The quadrupole polarizability of Hulthén's screened hydrogen atom (screening 1/3), in three dimensions

One particle moves in the 3D continuum with H = −½∇² + V and V = −(1/3)/(exp(r/3) − 1). The positive function ψ = [exp(−5r/6) − exp(−7r/6)]/r solves Hψ = Eψ with E = −25/72, and so is the ground state. For W = r² P₂(cos θ), bound α = 2⟨Wψ|(H − E)⁻¹|Wψ⟩/⟨ψ|ψ⟩ from both sides, using only averages in ψ. Bounds are rounded outwards. Widths are taken from the printed bounds; other table entries, intermediate steps and diagnostics use unrounded values.

As an exception, percentages come from the printed numbers.

The density ψ² has ⟨r²⟩ = 7669/2450, ⟨r³⟩ ≈ 8.05055, ⟨r⁴⟩ ≈ 24.9633, ⟨r⁵⟩ ≈ 90.7301 and ⟨r⁶⟩ ≈ 378.610. With u = rψ′/ψ, ⟨u²r²⟩ = 98153/4200, ⟨u²r³⟩ ≈ 84.1513 and ⟨u²r⁴⟩ ≈ 347.943, and by parts ⟨2urᵏ⟩ = −(k + 3)⟨rᵏ⟩. The angular factor Y = P₂(cos θ) has mean square 1/5, and −r²∇²Y = 6Y.

For a trial response Fψ, the energy above E is ½⟨|∇F|²⟩, so Hylleraas's principle reads α ≥ ⟨4FW − |∇F|²⟩. With F = f(r)Y this is (1/5)⟨4fr² − f′² − 6f²/r²⟩. The best multiple of r² gives Kirkwood's α ≥ (1/5)×49.927²/(7669/245) ≈ 15.92. Adding r³ gives the matrix [31.3020, 96.6066; 96.6066, 374.450] and source v = (49.9267, 181.460), so f = 0.4877 r² + 0.3588 r³ and α ≥ (1/5)×89.4536 ≈ 17.890.

From above, take any flow J that carries the induced charge, −∇·(ψ²J) = 2ψ²W. Then ⟨4FW − |∇F|²⟩ = ⟨|J|² − |J − ∇F|²⟩, so α ≤ ⟨|J|²⟩ (Thomson's principle), with no need for a gap. For J = aY r̂ + br∇Y, any a(r) fixes 6b = 2r³ + ra′ + (2 + 2u)a, and α ≤ (1/5)⟨a² + 6b²⟩. A purely angular flow gives α ≤ (2/15)⟨r⁶⟩ ≈ 50.49. For a = cr, the bound is (1/30)[1514.44 − 2×199.707c + Bc²], with B = 4×(98153/4200) − 15×(7669/2450) = 170983/3675. At c ≈ 4.292 it is α ≤ 21.91. Two terms have B = [46.5260, 143.392; 143.392, 543.017] and the source 4v, so a = 0.9280 r + 1.092 r² and α ≤ 17.893.

With n terms on each side (powers 2, 3, 4, 5, … in f, and one lower in a):
n | ms | α ≥ | α ≤ | width/α
1 | 1 | 15.9 | 22.0 | 34%
2 | 3 | 17.8907 | 17.8922 | 0.0084%
3 | 7 | 17.8910665 | 17.8910750 | 4.8×10⁻⁵%
4 | 12 | 17.89106765 | 17.89106773 | 4.5×10⁻⁷%

Before rounding, the width is exactly ⟨|J − ∇F|²⟩. The flow accounts for 67% of it at n = 1 and 75% at n = 2. Kirkwood's value, 15.9266, is 11% too low. Read backwards with the last row, Unsöld's α ≤ 2⟨W²⟩/Δ limits the gap Δ from E to this channel's spectrum to at most 0.5582, which says less than the continuum's threshold, 25/72 above E.